Certified bond orders and charges of 6-phenylfulvene in the Hubbard model

The molecule is C₁₂H₁₀, with the SMILES C1=CC(=Cc2ccccc2)C=C1. Its 12 carbons, numbered in that order, have one π orbital each, and the 13 bonds are 1–2–…–10, 11–12, 1–12, 3–11 and 5–10. The Hamiltonian is H = −t Σ hᵢⱼ + U Σ nᵢ↑nᵢ↓, where hᵢⱼ = Σσ (c†ᵢσ cⱼσ + h.c.) hops along a bond. Here t = 1 and U = 2, so energies are in units of t.

Consider the lowest state of this finite lattice model with 12 π electrons and total spin S = Sᶻ = 0, or the equal mixture if there are several. We bound its expectation values of 12 local operators X, such as h₁₂, n₂, n₄↑n₄↓ and S₁·S₂. A bond's order is ⟨hᵢⱼ⟩/2.

Bounds are rounded outwards (lower ones down, upper ones up, after a tiny safety margin that can shift even round values). Ratios and percentages come from the printed numbers.

The Hückel levels are −2.246, −2, −1.334, −1, −0.793, −0.618, 0.178, 1, 1.183, 1.618, 1.821 and 2.190, so 12 free electrons close a shell below a gap of 0.796. Atom by atom, the frontier orbitals are (0.37, 0.60, 0, 0, 0, 0, 0, 0, 0, 0, −0.60, −0.37) at −0.618 and (0.24, −0.29, −0.19, 0.61, 0.08, −0.31, −0.03, 0.32, −0.03, −0.31, −0.29, 0.24) at 0.178. A Lanczos vector of spin 0 over 853,776 determinants shows that the lowest singlet has ⟨H⟩ ≤ −10.7522, against −9.9323 for the best determinant found, a correlation energy of 0.8199. So that singlet's ⟨X⟩ lies between the least and greatest values over all moments that obey its ceiling on ⟨H⟩, make ⟨A†B⟩ a positive semidefinite matrix, and have ⟨A†Z⟩ = 0 for Z = Σnᵢ − 12 and the total Sᶻ and S⁺. They are also invariant under spin rotations and the four permutations of the atoms that preserve H. A and B run over 1, cᵢσ, nᵢ, nᵢ↑nᵢ↓, cᵢ↑cᵢ↓ and the spins Sᵢ and the families below, together with adjoints, spin-rotated images and i ↔ j.

level | added | moments | ⟨H⟩ ≥ | room under the ceiling | room/correlation energy | seconds for all X
1 | nᵢ↓cᵢ↑ on the 12 atoms | 348 | −11.3495 | 0.5973 | 73% | 5.4
2 | Sᶻᵢcⱼ↑ + S⁻ᵢcⱼ↓ on the 13 bonds | 698 | −11.0013 | 0.2491 | 30% | 17
3 | Sᶻᵢcₖ↑ + S⁻ᵢcₖ↓ on the 16 pairs i, k two bonds apart; c†ᵢσ cⱼσ′ and cᵢσ cⱼσ′ on the 13 bonds | 1714 | −10.8835 | 0.1313 | 16% | 120
4 | stationarity conditions, ⟨[H, A†B]⟩ = 0, true of any eigenstate, for A and B of the form cᵢ↑ or nᵢ↓cᵢ↑ | 1793 | −10.8828 | 0.1306 | 16% | 150

Each end of each interval on ⟨X⟩ has its own verified certificate.

X | free electrons | level 1 | level 2 | level 3 | level 4 | symmetry-averaged trial state
h₁₂ | 1.510 | [0.44, 1.85] | [0.84, 1.77] | [1.071, 1.709] | [1.132, 1.603] | 1.500
h₁,₁₂ | 1.081 | [−0.03, 1.85] | [0.27, 1.57] | [0.427, 1.372] | [0.600, 1.247] | 0.884
h₂₃ | 0.965 | [0.27, 1.36] | [0.45, 1.21] | [0.539, 1.094] | [0.661, 1.003] | 0.808
h₃₄ | 1.308 | [0.06, 1.84] | [0.66, 1.73] | [0.921, 1.663] | [1.041, 1.525] | 1.391
h₄₅ | 0.971 | [−0.07, 1.75] | [0.29, 1.50] | [0.453, 1.324] | [0.632, 1.149] | 0.873
h₁₂ − h₂₃ | 0.545 | [−0.78, 1.42] | [−0.25, 1.21] | [0.071, 1.089] | [0.183, 0.883] | 0.692
n₂ | 1.113 | [0.67, 1.39] | [0.83, 1.29] | [0.899, 1.227] | [0.976, 1.128] | 1.067
n₄ | 0.707 | [0.38, 1.50] | [0.54, 1.26] | [0.630, 1.156] | [0.774, 1.024] | 0.877
n₂↑n₂↓ | 0.310 | [0.00, 0.44] | [0.05, 0.36] | [0.093, 0.319] | [0.125, 0.263] | 0.207
n₄↑n₄↓ | 0.125 | [−0.01, 0.53] | [0.00, 0.34] | [0.026, 0.272] | [0.066, 0.210] | 0.123
S₁·S₂ | −0.214 | [−0.68, 0.68] | [−0.53, −0.08] | [−0.482, −0.181] | [−0.429, −0.201] | −0.353
S₂·S₃ | −0.087 | [−0.67, 0.67] | [−0.35, 0.05] | [−0.220, −0.004] | [−0.207, −0.014] | −0.086

Level 3 proves that bond 1–2 has a higher order than 2–3. No level proves that the interaction lowers ⟨S₁·S₂⟩, that atom 2 has a negative π charge or that atom 4 has a positive π charge, as in the trial state. Subtracting level 4's intervals of h₁₂ and h₂₃ would give [0.129, 0.942], 1.16 times as wide as bounding the difference itself. Stationarity narrows the intervals by 11% for S₂·S₃ up to 54% for n₂.

A worse trial state raises the ceiling. At level 3 the interval for h₂₃ then grows like this:

ceiling raised by | room | interval | width/√room
0 | 0.1313 | [0.539, 1.094] | 1.5
0.1 | 0.2313 | [0.436, 1.167] | 1.5
0.4 | 0.5313 | [0.214, 1.295] | 1.5
2 | 2.1313 | [−0.489, 1.415] | 1.3

From the first row to the third, the width goes as the room to the power 0.48, near the ½ expected if the least energy at fixed ⟨X⟩ is quadratic in ⟨X⟩.